Temple's inequality by Wick ordering in two dimensions

(a) A particle in two dimensions has H = −∇² + V with V = x⁴/5 + x²y²/5 + 2y⁴ − xy² + 4x² + y² (ħ²/2m = 1). E₀ is its lowest energy. Enclose E₀ from the mean and variance of H in a Gaussian.
(b) As in (a), with V = x⁴/5 + 2x²y² + 2y⁴ − xy² + 4x² + y².

Bounds are rounded outwards (lower ones down, upper ones up), and energy variances are rounded up. Gaps and percentages come from the rounded numbers as printed.

(a) The ground state is unchanged by every reversal of coordinates that keeps V; let E₁ be the next such level. With V₀ = 4x² + y²,
  V − V₀ = (1/5)(x² − 2y²)² + (6/5)(y² − 5/12)² + (xy − y/2)² + 3y²/4 − 5/24
V₀'s first such excited state is the one that grows as x times its Gaussian, at 2 + 1 + 4 = 7, so E₁ ≥ 7 − 5/24 > 67/10 = ρ. If E₁ ≥ ρ, then (H − E₀)(H − ρ) ≥ 0, so a state of mean energy η < ρ and variance σ² gives Temple's bounds η − σ²/(ρ − η) ≤ E₀ ≤ η.

If a Gaussian φ² gives x the variance α, the Wick powers :x²: = x² − α, :x³: = x³ − 3αx and :x⁴: = x⁴ − 6αx² + 3α² are orthogonal, with ⟨(:xⁿ:)²⟩ = n!αⁿ. Mixed powers are their products. In them, the constant term of Hφ/φ is η and the rest gives σ².

Take φ = e^(−x² − y²), with variances (1/4, 1/4). Then
  Hφ/φ = x⁴/5 + x²y²/5 + 2y⁴ − xy² − 3y² + 4
    = (1/5):x⁴: + (1/5):x²y²: + 2:y⁴: − :xy²: + (7/20):x²: + (1/20):y²: − (1/4):x: + 147/40
  σ² = (1/5)²(3/32) + (1/5)²(1/64) + 2²(3/32) + (1/32) + (7/20)²(1/8) + (1/20)²(1/8) + (1/4)²(1/4) ≤ 0.442
with 85% of that from :y⁴:. So η = 147/40 and E₀ ≥ 147/40 − 0.442/(67/10 − 147/40) = 85399/24200 > 3.528.

So 3.528 ≤ E₀ ≤ 3.675, a gap of 4.0% of the zero-point energy. Numerically (uncertified) E₀ ≈ 3.6500. On the same scale the lower bound misses it by 3.3%, and the upper by 0.68%.

(b) With V₀ = 4x² + 9y²/4,
  V − V₀ = (1/5)(x² + 5y²/2 − 5/4)² + (3/4)(y² − 2x/3)² + x²y² + x²/6 − 5/16
V₀'s first such excited state is the one that grows as x times its Gaussian, at 2 + 3/2 + 4 = 15/2, so E₁ ≥ 15/2 − 5/16 > 71/10 = ρ.

Take φ = e^(−x² − y²), with variances (1/4, 1/4). Then
  Hφ/φ = x⁴/5 + 2x²y² + 2y⁴ − xy² − 3y² + 4
    = (1/5):x⁴: + 2:x²y²: + 2:y⁴: − :xy²: + (4/5):x²: + (1/2):y²: − (1/4):x: + 303/80
  σ² = (1/5)²(3/32) + 2²(1/64) + 2²(3/32) + (1/32) + (4/5)²(1/8) + (1/2)²(1/8) + (1/4)²(1/4) ≤ 0.6
with 63% of that from :y⁴:. So η = 303/80 and E₀ ≥ 303/80 − 0.6/(71/10 − 303/80) = 15291/4240 > 3.606.

Take φ = e^(−9x²/8 − 9y²/8), with variances (2/9, 2/9). Then
  Hφ/φ = x⁴/5 + 2x²y² + 2y⁴ − xy² − 17x²/16 − 65y²/16 + 9/2
    = (1/5):x⁴: + 2:x²y²: + 2:y⁴: − :xy²: − (253/720):x²: − (137/144):y²: − (2/9):x: + 6133/1620
  σ² = (1/5)²(128/2187) + 2²(64/6561) + 2²(128/2187) + (16/729) + (253/720)²(8/81) + (137/144)²(8/81) + (2/9)²(2/9) ≤ 0.41
with 57% of that from :y⁴:. So η = 6133/1620 and E₀ ≥ 6133/1620 − 0.41/(71/10 − 6133/1620) > 3.662.

So 3.662 ≤ E₀ ≤ 3.786, a gap of 3.3% of the zero-point energy. Numerically (uncertified) E₀ ≈ 3.7548. On the same scale the lower bounds 3.606 and 3.662 miss it by 4.0% and 2.5%, and the upper bounds 3.788 and 3.786 by 0.88% and 0.83%.